Enclosing the natural occupation numbers of 1H-tetrazole

1H-Tetrazole, CH₂N₄, is the planar ring NH–N–N–N–CH, numbered 1 to 5 in that order. The ring atoms lie on a circle in the yz plane, with z pointing from its centre to N1 and numbers increasing from +z towards +y, and outside bonds are radial. It has N1–N2 = 1.33, N2–N3 = 1.29, N3–N4 = 1.36, N4–C5 = 1.31, C5–N1 = 1.36, N–H = 1.01 and C–H = 1.09 Å. Ĥ is the Coulomb Hamiltonian of 6 π electrons (30 more are frozen) in 5 orbitals: π₁² π₂² π₃² of Hartree–Fock (RHF) in cc-pVDZ, and the 2 virtual π combinations closest to the STO-3G space. Its rounded integrals define a finite-basis problem, not the continuum one. Energies are in mEh, with totals counted from E(RHF) = −256.773 Eh. The Fock levels are π₁ −675 (35% on N1), π₂ −454 (43% on N1), π₃ −413 (34% each on C5 and N2), π₄ 208 (39% on N2) and π₅ 269 (40% on N4). Percentages are uncertified weights of orbitals on atoms and, below, of vectors in excitations i → a of the RHF determinant (only the largest are listed).

ψ is the lowest of 50 ¹A′ states (in Cs), and n₁ ≥ … ≥ n₅ are the eigenvalues of its spin-summed one-electron density matrix. Given sharp floors L under its energy and β under the next level, bound them from the energies E and occupations of trial states φ: the normalized Møller–Plesset wavefunctions through a given order. Bounds are rounded outwards. Widths are taken from the printed bounds; other table entries, intermediate steps and diagnostics use unrounded values.

As an exception, sums of occupations come from their rounded bounds. The margin (±) from Weyl's inequality is rounded up.

The second ¹A′ level (35% π₂ → π₄), rounded down, is β = 256. A verified Cholesky factorization of Ĥ − β plus a rank-one term proves that only ψ lies below it (this step needs the whole matrix, and is not timed below). A converged Temple bound gives L ≈ −61.390. By Eckart, the angle between φ and ψ has sin²θ ≤ (E − L)/(β − L). Half of any orbital's occupation is a probability, sin²α, and no measurement separates two states by more than their angle, so α moves by at most θ. By min–max this holds for each n_k.

Order 2 lies 2.2562 above L, so θ ≤ arcsin √(2.2562/317.390) ≈ 0.08442. Its n₄ = 0.0568 has α = 0.1694, so ψ's lies between 2 sin²(0.1694 − θ) and 2 sin²(0.1694 + θ), in [0.014, 0.127]. Its n₃ = 1.9472 has α = 1.4075, so ψ's lies between 2 sin²(1.4075 − θ) and 2 sin²(1.4075 + θ), in [1.879, 1.988]. Weyl's inequality with the trace distance gives only n₄ = 0.0568 ± 0.169, which does not even prove it positive. The last column divides by the uncertified true n₄ = 0.0817.
φ | dimension | ms to find φ | E − L | θ ≤ | true θ (uncertified) | n₃ of φ | of ψ | n₄ of φ | of ψ | width/n₄
RHF | 1 | <0.1 | 61.4 | 0.456 | 0.27 | 2 | [1.613, 2] | 0 | [0, 0.387] | 4.7
order 1 | 28 | 0.3 | 10.9 | 0.187 | 0.12 | 1.9727 | [1.821, 2] | 0.0300 | [0, 0.186] | 2.3
order 2 | 50 | 0.3 | 2.26 | 0.0845 | 0.055 | 1.9472 | [1.879, 1.988] | 0.0568 | [0.014, 0.127] | 1.4
order 3 | 50 | 0.4 | 0.496 | 0.0396 | 0.026 | 1.9336 | [1.902, 1.960] | 0.0710 | [0.044, 0.104] | 0.73
order 4 | 50 | 0.5 | 0.115 | 0.0191 | 0.013 | 1.9274 | [1.912, 1.941] | 0.0774 | [0.063, 0.093] | 0.37
order 6 | 50 | 0.6 | 0.00668 | 0.00459 | 0.0032 | 1.9236 | [1.9200, 1.9271] | 0.0811 | [0.0775, 0.0848] | 0.089
order 8 | 50 | 0.7 | 0.000357 | 0.00107 | 0.00072 | 1.9230 | [1.9221, 1.9239] | 0.0816 | [0.0807, 0.0825] | 0.022

With order 8's θ ≤ 0.00107:
occupation | φ's natural orbital | in φ | α | in ψ
n₁ | 68% π₁ | 1.9852 | 1.4847 | [1.98484, 1.98558]
n₂ | 59% π₂ | 1.9511 | 1.4138 | [1.9504, 1.9518]
n₃ | 85% π₃ | 1.9230 | 1.3733 | [1.9221, 1.9239]
n₄ | 86% π₄ | 0.0816 | 0.2034 | [0.0807, 0.0825]
n₅ | 86% π₅ | 0.0591 | 0.1727 | [0.0583, 0.0598]

The weak occupations, from n₄ on, add up to [0.1390, 0.1423], while 6 less the others gives [0.1387, 0.1427]. Between 0.02 and 1.98, a common rule for choosing active orbitals, lie n₂ to n₅, and provably no others. Lowering L by 0.1 would widen n₄ to [0.068, 0.097], by 1 to [0.043, 0.132] and by 10 to [0.001, 0.274].